Combining N-representability conditions on a budget: 6 electrons in 7 orbitals of the molecule CB=CCC with its C4–C5 bond stretched to 2.55 Å

The molecule C₄H₉B (SMILES CB=CCC, with its heavy atoms numbered from the left), with its C4–C5 bond stretched from 1.53 to 2.55 Å. Bond lengths in Å: C5–H13, C5–H14 1.09. We keep 6 electrons in 7 atom-centred combinations of RHF/6-31G* orbitals, and freeze the other 32. They are 1 = sp(C5→H13), 2 = s(H13), 3 = sp(C5→H14), 4 = s(H14), 5 = sp(C4→C5), 6 = sp(C5→C4), 7 = p(B).

H = Σ h_pq E_pq + ½ Σ (pq|rs)(E_pq E_rs − δ_qr E_ps), where E_pq = a_p†a_q + b_p†b_q, and a and b annihilate up and down electrons. Our bounds are for this finite model, defined by these rounded integrals, with h_pq = h_qp, (pq|rs) = (qp|rs) = (rs|pq) and all others zero. Repulsion integrals under 5 were replaced by their mean field. All energies are in millihartree.
h11 = −2666, h22 = −2025, h33 = −2665, h44 = −2024, h55 = −1463, h66 = −2418, h77 = −551, h12 = −404, h13 = −135, h14 = −73, h15 = −3, h16 = −47, h17 = 1, h23 = −72, h24 = −32, h25 = −12, h26 = −25, h27 = −1, h34 = −403, h35 = −4, h36 = −46, h37 = −1, h45 = −10, h46 = −27, h47 = −1, h56 = −80, h57 = 11, h67 = 6
(11|11) = 796, (11|22) = 496, (11|33) = 637, (11|44) = 373, (11|55) = 231, (11|66) = 558, (11|77) = 118, (22|22) = 816, (22|33) = 373, (22|44) = 264, (22|55) = 184, (22|66) = 347, (22|77) = 115, (33|33) = 796, (33|44) = 495, (33|55) = 231, (33|66) = 558, (33|77) = 113, (44|44) = 815, (44|55) = 183, (44|66) = 346, (44|77) = 97, (55|55) = 605, (55|66) = 289, (55|77) = 195, (66|66) = 591, (66|77) = 131, (77|77) = 489
(12|12) = 14, (13|13) = 63, (14|14) = 6, (16|16) = 54, (23|23) = 6, (26|26) = 6, (34|34) = 14, (36|36) = 53, (46|46) = 6, (56|56) = 8
(11|12) = 8, (11|13) = 29, (11|14) = 20, (11|16) = 15, (11|23) = 6, (11|24) = −6, (11|34) = −20, (11|36) = −22, (11|46) = 14, (11|56) = −16, (22|12) = 24, (22|13) = 24, (22|14) = 13, (22|16) = 7, (22|23) = −19, (22|24) = −8, (22|25) = −7, (22|26) = −27, (22|34) = −7, (22|36) = −20, (22|46) = 5, (33|12) = −19, (33|13) = 29, (33|14) = 6, (33|16) = −22, (33|23) = 20, (33|24) = −6, (33|26) = 14, (33|34) = 8, (33|36) = 15, (33|56) = −16, (44|12) = −6, (44|13) = 24, (44|14) = −19, (44|16) = −20, (44|23) = 13, (44|24) = −8, (44|26) = 5, (44|34) = 24, (44|36) = 7, (44|45) = −7, (44|46) = −26, (55|13) = −8, (55|16) = 14, (55|26) = 9, (55|36) = 14, (55|46) = 9, (55|56) = −10, (66|12) = −12, (66|13) = −9, (66|14) = 14, (66|16) = 25, (66|23) = 14, (66|26) = 15, (66|34) = −12, (66|36) = 25, (66|46) = 15, (77|16) = 5
(12|13) = 6, (12|36) = −5, (13|14) = −5, (13|16) = −9, (13|23) = −5, (13|26) = −6, (13|34) = 6, (13|36) = −9, (13|46) = −6, (14|16) = 6, (16|34) = −5, (16|36) = 7, (16|46) = 6, (23|36) = 6, (26|36) = 6

What is the best lower bound on the energy E of the lowest singlet that we can find, if the conditions that we add to P, Q and G may cost 2500 in all? The variational 2-RDM (two-electron reduced density matrix) lower bound, or bootstrap, is a semidefinite program. Its unknowns are the one- and two-body moments (expectation values), and it minimizes ⟨H⟩ under conditions that the true state meets. The moments that it finds, the minimizer, need not be those of any state. They can be taken real, and averaged over spin rotations. We start with the sum rules ⟨N⟩ = 6, ⟨E_pq N⟩ = 6⟨E_pq⟩ and ⟨S²⟩ = 0, and with ⟨O†O⟩ ≥ 0 for every O that removes two electrons (the P condition), adds two (Q) or moves one (G).

For orbital 1, say, α1 = a1†a1, β1 = b1†b1, α1′ = 1 − α1, n1 = E11, q1 = n1 − 1, and S1 is its spin. A configuration lists the number of electrons in each orbital. The upper bound comes from a trial state, here the lowest singlet eigenvector, at −9319.630. Its main configurations, with their weights rounded down, are 1111110 25.7%, 2011110 11.4%, 1120110 11.4%, 1102110 6.8%, 0211110 6.8%, 1111020 4.8%. Numbers are computed in floating point unless they are called proved. Proved bounds are rounded outwards. Unproved energies and gains can be off by 1 in their last digit, as we round them so that they add up. Working uses the printed numbers, an expectation value given without working uses the unrounded moments, and a 0 may be a small number rounded.

P, Q and G give −9324.752, which leaves a gap of 5.122. We show a few of the moments, rounded, in units of 10⁻⁴. We mostly pick ones that differ a lot from the trial state's, or that a test below depends on.
moment | meaning | trial state | minimizer
S1·S2 | spin correlation of sp(C5→H13) and s(H13) | −4345 | −4409
S1·S6 | spin correlation of sp(C5→H13) and sp(C5→C4) | 161 | 260
S2·S5 | spin correlation of s(H13) and sp(C4→C5) | 152 | 246
S3·S6 | spin correlation of sp(C5→H14) and sp(C5→C4) | 158 | 256
S4·S5 | spin correlation of s(H14) and sp(C4→C5) | 149 | 242
E31 | an electron from sp(C5→H13) to sp(C5→H14) | −88 | −68
E31² | a pair from sp(C5→H13) to sp(C5→H14) | −67 | −144
Against the trial state, the minimizer changes the terms of H that move no electrons by −7.75. Among the others, it saves most on moving an electron from sp(C5→H13) to sp(C5→H14) (−0.53), then a pair from sp(C5→H13) to sp(C5→H14) (−0.48), then an electron from sp(C5→H14) to sp(C5→C4) (−0.40).

Erdahl's T1 condition is ⟨O†O + OO†⟩ ≥ 0 for any sum O of products of three annihilators. The three-body terms cancel. T2 is like T1, but for products of a creator followed by two annihilators. The negative eigenvalues of the whole T1 matrix, over spin orbitals, add up to −1430 in those units, with most weight on products of the orbitals 126 (6%), 346 (6%), 256 (5%) and 456 (5%). Those of T2 add up to −6806, led by 6†56 (3%), 5†56 (2%), 6†12 (2%) and 6†34 (2%).

To find the numbered tests, we scan thousands of simple inequalities at the minimizer, and pick a few that it breaks, favouring short ones with a large estimated gain.

(1) This tests the amplitude for moving two electrons from sp(C5→H14) to s(H13) and sp(C5→C4) with the T1 operators u = a1a2b6, v = a1a3b3 and w = b1a2a6, writing (u,v) for ⟨u†v + vu†⟩.
(u,u) = ⟨α1α2β6 + α1′α2′β6′⟩ = ⟨1 − α1 − α2 − β6 + α1α2 + α1β6 + α2β6⟩ = 10000 − 5506 − 4494 − 5212 + 7 + 2730 + 2476 = 1
(v,v) = ⟨α1α3β3 + α1′α3′β3′⟩ = ⟨1 − α1 − α3 − β3 + α1α3 + α1β3 + α3β3⟩ = 10000 − 5506 − 5491 − 5491 + 3008 + 2939 + 2549 = 2008
(w,w) = ⟨β1α2α6 + β1′α2′α6′⟩ = ⟨1 − β1 − α2 − α6 + β1α2 + β1α6 + α2α6⟩ = 10000 − 5506 − 4494 − 5212 + 2946 + 2730 + 2303 = 2767
(u,v) = ⟨a2†b6†b3a3⟩ = −92
(u,w) = ⟨−a1†b6†b1a6⟩ = 174
(v,w) = 0
For O = 20u + v − w, (O,O) = 400(1) + 2008 + 2767 + 40(−92) − 40(174) − 2(0) = −5465, which is impossible. The trial state gives 3987. Mixing in 5465/9452 ≈ 58% of the trial state would repair it, so alone it can close at most that much of the gap.

(2) This tests the amplitude for moving two electrons from sp(C5→H13) and sp(C4→C5) to s(H13) and sp(C5→C4) with the T1 operators u = a1a2b6, v = a1b1a5 and w = b1a2a6.
(u,u) = ⟨α1α2β6 + α1′α2′β6′⟩ = ⟨1 − α1 − α2 − β6 + α1α2 + α1β6 + α2β6⟩ = 10000 − 5506 − 4494 − 5212 + 7 + 2730 + 2476 = 1
(v,v) = ⟨α1β1α5 + α1′β1′α5′⟩ = ⟨1 − α1 − β1 − α5 + α1β1 + α1α5 + β1α5⟩ = 10000 − 5506 − 5506 − 4781 + 2565 + 2592 + 2767 = 2131
(w,w) = ⟨β1α2α6 + β1′α2′α6′⟩ = ⟨1 − β1 − α2 − α6 + β1α2 + β1α6 + α2α6⟩ = 10000 − 5506 − 4494 − 5212 + 2946 + 2730 + 2303 = 2767
(u,v) = ⟨−a2†b6†b1a5⟩ = −78
(u,w) = ⟨−a1†b6†b1a6⟩ = 174
(v,w) = ⟨−a2†a6†a5a1⟩ = −2146
For O = 8u − v − w, (O,O) = 64(1) + 2131 + 2767 − 16(−78) − 16(174) + 2(−2146) = −866, which is impossible. The trial state gives 452.

Braces limit O to some orbitals. Three sets in braces give the orbitals for each of O's three factors. Doublet or quartet limits O to that spin. We can ask that a few orbitals have a positive reduced density matrix, with only the electron numbers and spins that the other orbitals can complete. Its higher moments are new unknowns, shared with any other condition on those orbitals.
A condition's cost is its number of Lagrange multipliers: one for an equation or inequality, and r(r + 1)/2 for each spin block with r rows, which makes 3724 for P, Q and G. Its least eigenvalue is that of its matrix at the current minimizer, in the moments' units, with a row for each distinct product of operators. Its gain is the rise in the bound when we add it and solve again. A density matrix has a row for each allowed state. Higher moments are chosen to make the least eigenvalue as large as possible, even where kept conditions share them.
These are the candidates, each tried on its own. Some come from the tests. The others are of types drawn at random, with any orbitals picked from many choices for a large estimated gain, at this minimizer or at the one with another candidate added.
condition | cost | least eigenvalue | gain
(a) (1) alone | 1 | – | 0.323
(b) T1 on {1,2,5,6} | 220 | −34 | 0.940
(c) density matrices of {1,2,6}, {3,4,5}, {3,4,6} and {3,5,6} | 420 | −2.2 | 1.400
(d) T2 on {1,2,5} | 423 | −21 | 0.446
(e) doublet T1 on {1,2,4}{2,3,5}{2,3,6} | 741 | −37 | 2.196
(f) doublet T2 on {1,3,4,5,6}†{1,2}{1,2,6} | 820 | −35 | 1.109
(g) T1 on {1,3,6}{2,4,5}{1,2,3,4,5} | 1497 | −46 | 3.429
(h) doublet T2 on {1,2,3,4,5}†{3,4}{3,5,6} | 1540 | −41 | 1.116

Do the gains add? We try some pairs.
conditions | cost | sum of their gains | gain together
(a) and (b) | 221 | 1.263 | 0.942
(a) and (d) | 424 | 0.769 | 0.527
(b) and (c) | 640 | 2.340 | 1.580
(b) and (d) | 643 | 1.386 | 0.941
(b) and (e) | 961 | 3.136 | 2.297
(b) and (f) | 1040 | 2.049 | 1.229
(b) and (h) | 1760 | 2.056 | 1.988
(c) and (d) | 843 | 1.846 | 1.408
(c) and (e) | 1161 | 3.596 | 2.361
(c) and (g) | 1917 | 4.829 | 3.438
(e) and (g) | 2238 | 5.625 | 3.503
(f) and (g) | 2317 | 4.538 | 3.462
Of these pairs, (e) and (g) overlap most, by 2.122. No pair gains much more than its parts.

These are all the combinations that fit the budget and leave no room for another candidate.
conditions | cost | sum of their gains | gain together
(a), (b), (c), (d) and (e) | 1805 | 5.305 | 2.452
(a), (b), (c), (d) and (f) | 1884 | 4.218 | 1.880
(a), (b), (c), (e) and (f) | 2202 | 5.968 | 2.561
(a), (b), (c) and (g) | 2138 | 6.092 | 3.470
(a), (b), (c) and (h) | 2181 | 3.779 | 2.085
(a), (b), (d), (e) and (f) | 2205 | 5.014 | 2.420
(a), (b), (d) and (g) | 2141 | 5.138 | 3.450
(a), (b), (d) and (h) | 2184 | 2.825 | 1.991
(a), (b), (e) and (g) | 2459 | 6.888 | 3.511
(a), (c), (d), (e) and (f) | 2405 | 5.474 | 2.512
(a), (c), (d) and (g) | 2341 | 5.598 | 3.441
(a), (c), (d) and (h) | 2384 | 3.285 | 1.833
(a), (e) and (h) | 2282 | 3.635 | 2.460
(a), (f) and (g) | 2318 | 4.861 | 3.462
(a), (f) and (h) | 2361 | 2.548 | 1.942
We keep (a), (b), (e) and (g). Adding up the separate gains would have made the same choice.

The gap is now 1.611. What is still wrong with the minimizer?
moment | meaning | trial state | minimizer
q3q5 | excess electrons in sp(C5→H14) times excess electrons in sp(C4→C5) | 129 | 164
q3q6 | excess electrons in sp(C5→H14) times excess electrons in sp(C5→C4) | −151 | −188
q4q6 | excess electrons in s(H14) times excess electrons in sp(C5→C4) | 132 | 169
E31 | an electron from sp(C5→H13) to sp(C5→H14) | −88 | −77
E63 | an electron from sp(C5→H14) to sp(C5→C4) | 408 | 420
Against the trial state, the minimizer changes the terms of H that move no electrons by −1.72. Among the others, it saves most on moving an electron from sp(C5→H13) to sp(C5→H14) (−0.30), then an electron from sp(C5→H14) to sp(C5→C4) (−0.16), then a pair from sp(C5→H14) to sp(C5→C4) (−0.13).

The negative eigenvalues of T1 add up to −215, led by 266 (5%), 466 (5%), 155 (4%) and 556 (4%). Those of T2 add up to −1182, led by 5†56 (3%), 6†56 (2%), 6†35 (2%) and 2†12 (2%).

T2′ extends T2 by letting each of its two squares add its own single annihilators, on any of the same orbitals, to O.
Leaving out each addition in turn would lose 0.000, 0.008, 0.061 and 1.214. So (1) could now be dropped. For comparison, P, Q and G would leave 0.865 with all of T1 at a cost of 6958, or 0.072 with all of T2′ at a cost of 74781.

For the conditions that we kept, the Lagrange multipliers write H as a constant plus terms with nonnegative expectation values (a sum-of-squares certificate, too long to print). Rounding them and the trial state, checking in exact arithmetic and rounding the result outwards proves −9321.241 ≤ E ≤ −9319.630.
Evaluating the certificate in the trial state shows where the remaining gap is, rounded so as to add up: 0.039 in P, 0.223 in Q, 0.661 in G, 0.035 in T1 on {1,2,5,6}, 0.163 in doublet T1 on {1,2,4}{2,3,5}{2,3,6} and 0.490 in T1 on {1,3,6}{2,4,5}{1,2,3,4,5}. The other condition has under 0.001.